Frustration among ten commuting Pauli strings on four qubits

Each site has a spin ½ with Pauli matrices X, Y, Z, and a string is a product of these. Using the relations among its commuting terms, find the lowest eigenvalue E₀ of
  (a) H = −Z₁Y₂ − Z₁X₃ + Z₁Y₄ − Y₂X₃ − 2Y₂Y₄ − 2X₃Y₄ − X₁X₂Z₃X₄ − X₁Z₂Y₃X₄ − 2X₁X₂Y₃Z₄ + Y₁Z₂Y₃Z₄
  (b) H = Z₁Z₂ − Z₁Y₃ − Z₁X₄ − Z₂Y₃ + Z₂X₄ − Y₃X₄ − X₁X₂Z₃Y₄ + Y₁Y₂X₃Z₄ − Y₁Y₂Z₃Y₄ − Z₁Z₂Y₃X₄
  (c) H = 2Z₁Z₂ − 2Z₁Z₃ − Z₁X₄ − 2Z₂Z₃ − Z₂X₄ + Z₃X₄ − Y₁Y₂X₃Z₄ − X₁X₂Y₃Y₄ − 2X₁Y₂Y₃Z₄ − X₁X₂X₃Z₄
  (d) H = −2Z₁Z₂ − Z₁Y₃ + 3Z₁Z₄ − 2Z₂Y₃ + 2Z₂Z₄ − 3Y₃Z₄ − 3Y₁Y₂X₃X₄ + X₁X₂X₃X₄ − 3X₁X₂Z₃Y₄ − Y₁X₂X₃Y₄

(a) Give each string the sign that H favours: g₁ = Z₁Y₂, g₂ = Z₁X₃, g₃ = −Z₁Y₄, g₄ = Y₂X₃, g₅ = Y₂Y₄, g₆ = X₃Y₄, g₇ = X₁X₂Z₃X₄, g₈ = X₁Z₂Y₃X₄, g₉ = X₁X₂Y₃Z₄, g₁₀ = −Y₁Z₂Y₃Z₄. With the projectors uₖ = (1 − gₖ)/2,
  H = −13 + 2u₁ + 2u₂ + 2u₃ + 2u₄ + 4u₅ + 4u₆ + 2u₇ + 2u₈ + 4u₉ + 2u₁₀.

Where a product is −1, at least one factor is −1. Among the frustrated products are
  g₁g₉g₁₀ = (Y₁Z₂Y₃Z₄)(−Y₁Z₂Y₃Z₄) = −1, so u₁ + u₉ + u₁₀ ≥ 1
  g₂g₃g₆ = (−X₃Y₄)(X₃Y₄) = −1, so u₂ + u₃ + u₆ ≥ 1
  g₄g₇g₈ = (−X₁Z₂Y₃X₄)(X₁Z₂Y₃X₄) = −1, so u₄ + u₇ + u₈ ≥ 1
With weights 2, 2 and 2 they add up to 2u₁ + 2u₂ + 2u₃ + 2u₄ + 2u₆ + 2u₇ + 2u₈ + 2u₉ + 2u₁₀ ≥ 6. No coefficient exceeds H's, so E₀ ≥ −13 + 6 = −7.

The strings g₁, g₂, g₃ and g₇ are independent, so some state has g₁ = g₂ = 1, g₃ = g₇ = −1. In it
  g₄ = g₁g₂ = 1
  g₅ = −g₁g₃ = 1
  g₆ = −g₂g₃ = 1
  g₈ = −g₁g₂g₇ = 1
  g₉ = g₂g₃g₇ = 1
  g₁₀ = −g₁g₂g₃g₇ = −1
It pays for g₃, g₇ and g₁₀, and has energy −13 + 2 + 2 + 2 = −7. The bounds meet, so E₀ = −7.

(b) Let g₁ = −Z₁Z₂, g₂ = Z₁Y₃, g₃ = Z₁X₄, g₄ = Z₂Y₃, g₅ = −Z₂X₄, g₆ = Y₃X₄, g₇ = X₁X₂Z₃Y₄, g₈ = −Y₁Y₂X₃Z₄, g₉ = Y₁Y₂Z₃Y₄, g₁₀ = Z₁Z₂Y₃X₄. Then
  H = −10 + 2u₁ + 2u₂ + 2u₃ + 2u₄ + 2u₅ + 2u₆ + 2u₇ + 2u₈ + 2u₉ + 2u₁₀.

Among the frustrated products are
  g₁g₂g₄ = (−Z₂Y₃)(Z₂Y₃) = −1, so u₁ + u₂ + u₄ ≥ 1
  g₁g₆g₁₀ = (−Z₁Z₂Y₃X₄)(Z₁Z₂Y₃X₄) = −1, so u₁ + u₆ + u₁₀ ≥ 1
  g₂g₅g₁₀ = (−Z₁Z₂Y₃X₄)(Z₁Z₂Y₃X₄) = −1, so u₂ + u₅ + u₁₀ ≥ 1
  g₄g₅g₆ = (−Y₃X₄)(Y₃X₄) = −1, so u₄ + u₅ + u₆ ≥ 1
With weights 1, 1, 1 and 1 they add up to 2u₁ + 2u₂ + 2u₄ + 2u₅ + 2u₆ + 2u₁₀ ≥ 4, so E₀ ≥ −10 + 4 = −6.

The strings g₁, g₂, g₃ and g₇ are independent, so some state has g₁ = g₂ = g₃ = g₇ = 1. In it
  g₄ = −g₁g₂ = −1
  g₅ = g₁g₃ = 1
  g₆ = g₂g₃ = 1
  g₈ = g₁g₂g₃g₇ = 1
  g₉ = g₁g₇ = 1
  g₁₀ = −g₁g₂g₃ = −1
It pays for g₄ and g₁₀, and has energy −10 + 2 + 2 = −6. The bounds meet, so E₀ = −6.

(c) Let g₁ = −Z₁Z₂, g₂ = Z₁Z₃, g₃ = Z₁X₄, g₄ = Z₂Z₃, g₅ = Z₂X₄, g₆ = −Z₃X₄, g₇ = Y₁Y₂X₃Z₄, g₈ = X₁X₂Y₃Y₄, g₉ = X₁Y₂Y₃Z₄, g₁₀ = X₁X₂X₃Z₄. Then
  H = −14 + 4u₁ + 4u₂ + 2u₃ + 4u₄ + 2u₅ + 2u₆ + 2u₇ + 2u₈ + 4u₉ + 2u₁₀.

Among the frustrated products are
  g₁g₂g₄ = (−Z₂Z₃)(Z₂Z₃) = −1, so u₁ + u₂ + u₄ ≥ 1
  g₁g₃g₅ = (−Z₂X₄)(Z₂X₄) = −1, so u₁ + u₃ + u₅ ≥ 1
  g₂g₃g₆ = (Z₃X₄)(−Z₃X₄) = −1, so u₂ + u₃ + u₆ ≥ 1
  g₄g₉g₁₀ = (−X₁X₂X₃Z₄)(X₁X₂X₃Z₄) = −1, so u₄ + u₉ + u₁₀ ≥ 1
  g₅g₈g₉ = (−X₁Y₂Y₃Z₄)(X₁Y₂Y₃Z₄) = −1, so u₅ + u₈ + u₉ ≥ 1
  g₆g₈g₁₀ = (−X₁X₂X₃Z₄)(X₁X₂X₃Z₄) = −1, so u₆ + u₈ + u₁₀ ≥ 1
With weights 3, 1, 1, 1, 1 and 1 they add up to 4u₁ + 4u₂ + 2u₃ + 4u₄ + 2u₅ + 2u₆ + 2u₈ + 2u₉ + 2u₁₀ ≥ 8, so E₀ ≥ −14 + 8 = −6.

The strings g₁, g₂, g₃ and g₇ are independent, so some state has g₁ = g₂ = g₃ = g₇ = 1. In it
  g₄ = −g₁g₂ = −1
  g₅ = −g₁g₃ = −1
  g₆ = −g₂g₃ = −1
  g₈ = g₁g₂g₃g₇ = 1
  g₉ = g₂g₇ = 1
  g₁₀ = g₁g₇ = 1
It pays for g₄, g₅ and g₆, and has energy −14 + 4 + 2 + 2 = −6. The bounds meet, so E₀ = −6.

(d) Let g₁ = Z₁Z₂, g₂ = Z₁Y₃, g₃ = −Z₁Z₄, g₄ = Z₂Y₃, g₅ = −Z₂Z₄, g₆ = Y₃Z₄, g₇ = Y₁Y₂X₃X₄, g₈ = −X₁X₂X₃X₄, g₉ = X₁X₂Z₃Y₄, g₁₀ = Y₁X₂X₃Y₄. Then
  H = −21 + 4u₁ + 2u₂ + 6u₃ + 4u₄ + 4u₅ + 6u₆ + 6u₇ + 2u₈ + 6u₉ + 2u₁₀.

Among the frustrated products are
  g₂g₉g₁₀ = (−Y₁X₂X₃Y₄)(Y₁X₂X₃Y₄) = −1, so u₂ + u₉ + u₁₀ ≥ 1
  g₄g₅g₆ = (−Y₃Z₄)(Y₃Z₄) = −1, so u₄ + u₅ + u₆ ≥ 1
  g₆g₈g₉ = (−X₁X₂Z₃Y₄)(X₁X₂Z₃Y₄) = −1, so u₆ + u₈ + u₉ ≥ 1
With weights 2, 4 and 2 they add up to 2u₂ + 4u₄ + 4u₅ + 6u₆ + 2u₈ + 4u₉ + 2u₁₀ ≥ 8, so E₀ ≥ −21 + 8 = −13.

The strings g₁, g₂, g₃ and g₇ are independent, so some state has g₁ = g₂ = g₃ = g₇ = 1. In it
  g₄ = g₁g₂ = 1
  g₅ = g₁g₃ = 1
  g₆ = −g₂g₃ = −1
  g₈ = g₁g₇ = 1
  g₉ = g₁g₂g₃g₇ = 1
  g₁₀ = −g₁g₃g₇ = −1
It pays for g₆ and g₁₀, and has energy −21 + 6 + 2 = −13. The bounds meet, so E₀ = −13.